Two qubits, and one mode with transverse coupling

With Pauli matrices X, Y, Z and an untruncated oscillator a, in units of a's quantum,
H = 1.5(Z₁ + Z₂) + a†a + 0.4(X₁ − X₂)(a + a†).
Bound the ground energy E from below, by sums of squares and by constraints on the ground state's moments.

Bounds are rounded outwards (lower ones down, upper ones up). Gaps and percentages come from the printed numbers.

H is real and commutes with Z₁Z₂(−1)^(a†a) and the relabelling (2 → 1, 1 → 2, a → −a). A Ritz state with up to 8 quanta gives E ≤ −3.08873170, which is S ≈ 0.0887 below the uncoupled level at −3.000. Dropping the square A†A with A = 0.4(X₁ − X₂) + a leaves −0.32 + 1.5(Z₁ + Z₂) + 0.32X₁X₂, so E ≥ −3.3371, a gap of 2.8 S.

Any other squares A†A may be dropped too, if what remains acts on the qubits alone. Letting A combine a, a† and qubit operators of the same symmetry gives −3.0902, closing 99% of that gap. Further terms in A, the best pair first, with the runners-up in brackets:
X₁X₂a and X₁X₂a†: −3.088776, 99.98% closed (in their place, the pair with Z₁Z₂a would reach about −3.088851 and that with Y₁Y₂a −3.088941).

Pruned and rounded, such a certificate is H = R + Σ Qᵢⱼvᵢ†vⱼ, with Q positive semidefinite and given by its lower triangle:
v = (X₁ − X₂, i(Y₁ − Y₂), a, a†),
Q = [0.391; −0.372, 0.365; 0.253, −0.151, 0.932; 0.147, −0.151, 0, 0.068].
Expanding reproduces H's terms with oscillators, here up to adjoints and relabelling:
X₁a: 0.253 + 0.147 = 0.4
a†a: 0.932 + 0.068 = 1
iY₁a: 0.151 − 0.151 = 0
What remains is R = −1.58 + 0.756(Z₁ + Z₂) + 0.782X₁X₂ + 0.73Y₁Y₂, whose lowest eigenvalue gives E ≥ −3.093. This short version closes 98% of the first gap.

Allowing every A that is linear in the oscillator is the same as minimizing ⟨H⟩ over moments of degree 2 with all ⟨A†A⟩ ≥ 0, and gives −3.0887343. An eigenstate also has ⟨[H, O]⟩ = 0.
A ground state has ⟨O†[H, O]⟩ ≥ 0 as well, since O cannot lower its energy. One case limits the fourth moment:
O = a²: ⟨0.8(X₁a†²a − X₂a†²a) + 2a†²a²⟩ ≤ 0.

In the table O runs over the products whose commutator fits the degree, and ⟨Oᵢ†[H, Oⱼ]⟩ is a positive matrix.
constraints | moments | lower bound | gap/S | time
degree 2: squares | 19 | −3.0887343 | 2.9e-5 | 10 ms
and [H, O] | 19 | −3.0887328 | 1.2e-5 | 10 ms
and O†[H, O] | 19 | −3.0887328 | 1.2e-5 | 30 ms
degree 4: squares alone | 44 | −3.0887343 | 2.9e-5 | 20 ms
and O†[H, O] for O = a² | 44 | −3.08873208 | 4.3e-6 | 20 ms
and [H, O] | 44 | −3.08873189 | 2.1e-6 | 20 ms
and O†[H, O] | 44 | −3.08873171* | 1.1e-7 | 40 ms
*Proved, but the solver was too inaccurate to tell whether these constraints give more.
Squares of degree 4 alone gain nothing, as their quartic terms cannot cancel. The solver's residuals are bounded with the ground state's ‖aᵏψ‖ ≤ 0.8ᵏ, which follows from taking those powers for O. Maximizing ⟨H⟩ under the last row's constraints gives E ≤ −3.0887317 with no trial state.

With ⟨H⟩ held below the Ritz bound, the sixth row encloses these moments of the equal mixture of ground states:
moment | first row's optimum (uncertified) | proved
⟨Z₁⟩ | −0.975 | [−0.9749, −0.9748]
⟨X₁a⟩ | −0.124 | [−0.1238, −0.1237]
⟨a²⟩ | 0.099 | [0.0989, 0.0990]
⟨a†a⟩ | 0.034 | [0.0339, 0.0340]